The order of the low levels of Li₂⁴⁺ beside a charge −1 (isosceles triangle with apex angle 120°, R = 0.6 bohr)

Two electrons move in the continuum around fixed point charges: Li(1) and Li(2) are each a distance R from X, at an angle of 120°, where R = 0.6. In atomic units Ĥ = h₁ + h₂ + 1/r₁₂, with h = −∇²/2 − 3/r_Li(1) + 1/r_X − 3/r_Li(2). Energies omit the Coulomb energy among the centres, −2·3/0.6 + 9/1.039 ≈ −1.34. The point group is C2v, with Li(1) at (0, 0.52, −0.04), X at (0, 0, 0.26) and Li(2) at (0, −0.52, −0.04). Levels are numbered 1¹A₁, 2¹A₁, … in each sector. How much of their order can be proved?

Bounds are rounded outwards (lower ones down, upper ones up). Gaps come from the printed numbers.

The states of h below −0.6 are counted by the eigenvalues above 1 of its Birman–Schwinger kernel. Expanding that in 1950 Sturmians, with a bound on the rest, shows that eigenvalue number 31 is at most 0.967, so there are only 30: 13×a₁ + 7×b₂ + 7×b₁ + 3×a₂. Gaussian orbitals |i⟩ approximate those, and 3×a₁ + 2×b₂ + a₂ + b₁ more allow for correlation. Bounds on their residuals prove h ≥ Σ eᵢ|i⟩⟨i| − 0.6(1 − P), where P projects on all 37. These are the main ones used below, with their radius about the centre of |charge|, their mean inverse distance from each kind of centre (which shows where they sit) and their e:

orbital | √⟨r²⟩ | ⟨1/r_Li(1)⟩ | ⟨1/r_X⟩ | e
1a₁ | 0.718 | 1.99 | 1.61 | −6.353
1b₂ | 0.845 | 2.01 | 1.34 | −4.946
1b₁ | 1.40 | 0.86 | 0.88 | −2.488
2a₁ | 1.44 | 0.85 | 0.90 | −2.432
3a₁ | 1.9 | 0.71 | 0.69 | −2.103
2b₂ | 2.3 | 0.65 | 0.55 | −1.685
4a₁ | 1.9 | 0.70 | 0.68 | −1.569
1a₂ | 2.2 | 0.59 | 0.57 | −1.451
3b₂ | 2.2 | 0.59 | 0.58 | −1.438

Without repulsion a configuration has its bare energy, the sum of its e. A state with an electron outside P is only known to lie above −6.353 − 0.6 = −6.953, a ceiling on every bound from these orbitals. Bazley's projection restores part of the repulsion: by Cauchy–Schwarz, 1/r₁₂ is at least the operator that is (Q r₁₂ Q)⁻¹ on a set Q of configurations and 0 elsewhere, so that replacement lowers every level. Here Q holds all 1369 products, and the true Ĥ in the same space gives upper bounds (28 s). Each gap is relative to the level's distance below the one-electron ion at −6.348.

level | leading configuration (uncertified) | its bare energy | lower | upper | gap
1¹A₁ | (1a₁)² 96% | −6.353 − 6.353 = −12.706 | −11.440 | −11.363 | 1.5%
1³B₂ | 1a₁ 1b₂ over 99% | −6.353 − 4.946 = −11.299 | −10.449 | −10.424 | 0.61%
1¹B₂ | 1a₁ 1b₂ 97% | −6.353 − 4.946 = −11.299 | −9.702 | −9.524 | 5.6%
2¹A₁ | (1b₂)² 92% | −4.946 − 4.946 = −9.892 | −8.668 | −8.539 | 5.9%
1³B₁ | 1a₁ 1b₁ 97% | −6.353 − 2.488 = −8.841 | −8.120 | −8.097 | 1.3%
1³A₁ | 1a₁ 2a₁ 97% | −6.353 − 2.432 = −8.785 | −8.076 | −8.052 | 1.4%
1¹B₁ | 1a₁ 1b₁ 94% | −6.353 − 2.488 = −8.841 | −8.037 | −7.992 | 2.7%
3¹A₁ | 1a₁ 2a₁ 93% | −6.353 − 2.432 = −8.785 | −7.999 | −7.952 | 2.9%
2³A₁ | 1a₁ 3a₁ 97% | −6.353 − 2.103 = −8.456 | −7.892 | −7.878 | 0.92%
4¹A₁ | 1a₁ 3a₁ 92% | −6.353 − 2.103 = −8.456 | −7.833 | −7.796 | 2.6%
2³B₂ | 1a₁ 2b₂ 96% | −6.353 − 1.685 = −8.038 | −7.547 | −7.527 | 1.7%
2¹B₂ | 1a₁ 2b₂ 90% | −6.353 − 1.685 = −8.038 | −7.518 | −7.480 | 3.4%
3³A₁ | 1a₁ 4a₁ 91% | −6.353 − 1.569 = −7.922 | −7.364 | −7.334 | 3.0%
5¹A₁ | 1a₁ 4a₁ 84% | −6.353 − 1.569 = −7.922 | −7.341 | −7.294 | 5.0%
1³A₂ | 1a₁ 1a₂ 91% | −6.353 − 1.451 = −7.804 | −7.304 | −7.280 | 2.6%
1¹A₂ | 1a₁ 1a₂ 89% | −6.353 − 1.451 = −7.804 | −7.304 | −7.279 | 2.7%
3³B₂ | 1a₁ 3b₂ 91% | −6.353 − 1.438 = −7.791 | −7.296 | −7.272 | 2.6%
3¹B₂ | 1a₁ 3b₂ 90% | −6.353 − 1.438 = −7.791 | −7.295 | −7.270 | 2.7%

The same calculation puts every other level at −7.208 or above, so exactly 10·1 + 8·3 = 34 states lie lower, counting each level's spin and spatial degeneracy. The proved order is 1¹A₁ < 1³B₂ < 1¹B₂ < 2¹A₁ < 1³B₁ < 1³A₁ < {1¹B₁, 3¹A₁} < 2³A₁ < 4¹A₁ < 2³B₂ < 2¹B₂ < {3³A₁, 5¹A₁, 1³A₂, 1¹A₂, 3³B₂, 3¹B₂}, with chains of overlapping enclosures in braces. Within braces, 3³A₁ lies below 1³A₂, 1¹A₂, 3³B₂ and 3¹B₂. Repulsion puts 1³A₁ below 1¹B₁, although 1a₁ 2a₁ starts 0.056 above 1a₁ 1b₁.

Separate Temple–Lehmann bounds with correlated Gaussians narrow 1¹A₁ to [−11.3687503, −11.3687273], 1³B₂ to [−10.4261869, −10.4261686] and 1¹B₂ to [−9.5419672, −9.5419233].

Where one configuration makes up at least half of both a triplet and a singlet of the same symmetry, the best of these enclosures test Hund's rule. The means are those of the pure configuration in each spin:

configuration | levels | ⟨r₁₂⟩ | ⟨1/r₁₂⟩ | singlet − triplet | lower level
1a₁ 1b₂ | 1³B₂, 1¹B₂ | 1.27, 0.719 | 0.880, 1.91 | [0.8842014, 0.8842636] | triplet
1a₁ 1b₁ | 1³B₁, 1¹B₁ | 1.51, 1.38 | 0.775, 0.932 | [0.060, 0.128] | triplet
1a₁ 2a₁ | 1³A₁, 3¹A₁ | 1.54, 1.41 | 0.765, 0.911 | [0.053, 0.124] | triplet
1a₁ 3a₁ | 2³A₁, 4¹A₁ | 1.93, 1.90 | 0.602, 0.709 | [0.045, 0.096] | triplet
1a₁ 2b₂ | 2³B₂, 2¹B₂ | 2.23, 2.22 | 0.536, 0.606 | [0.009, 0.067] | triplet
1a₁ 4a₁ | 3³A₁, 5¹A₁ | 1.91, 1.89 | 0.640, 0.703 | [−0.007, 0.070] | undecided
1a₁ 1a₂ | 1³A₂, 1¹A₂ | 2.10, 2.10 | 0.569, 0.597 | [−0.024, 0.025] | undecided
1a₁ 3b₂ | 3³B₂, 3¹B₂ | 2.13, 2.12 | 0.563, 0.590 | [−0.023, 0.026] | undecided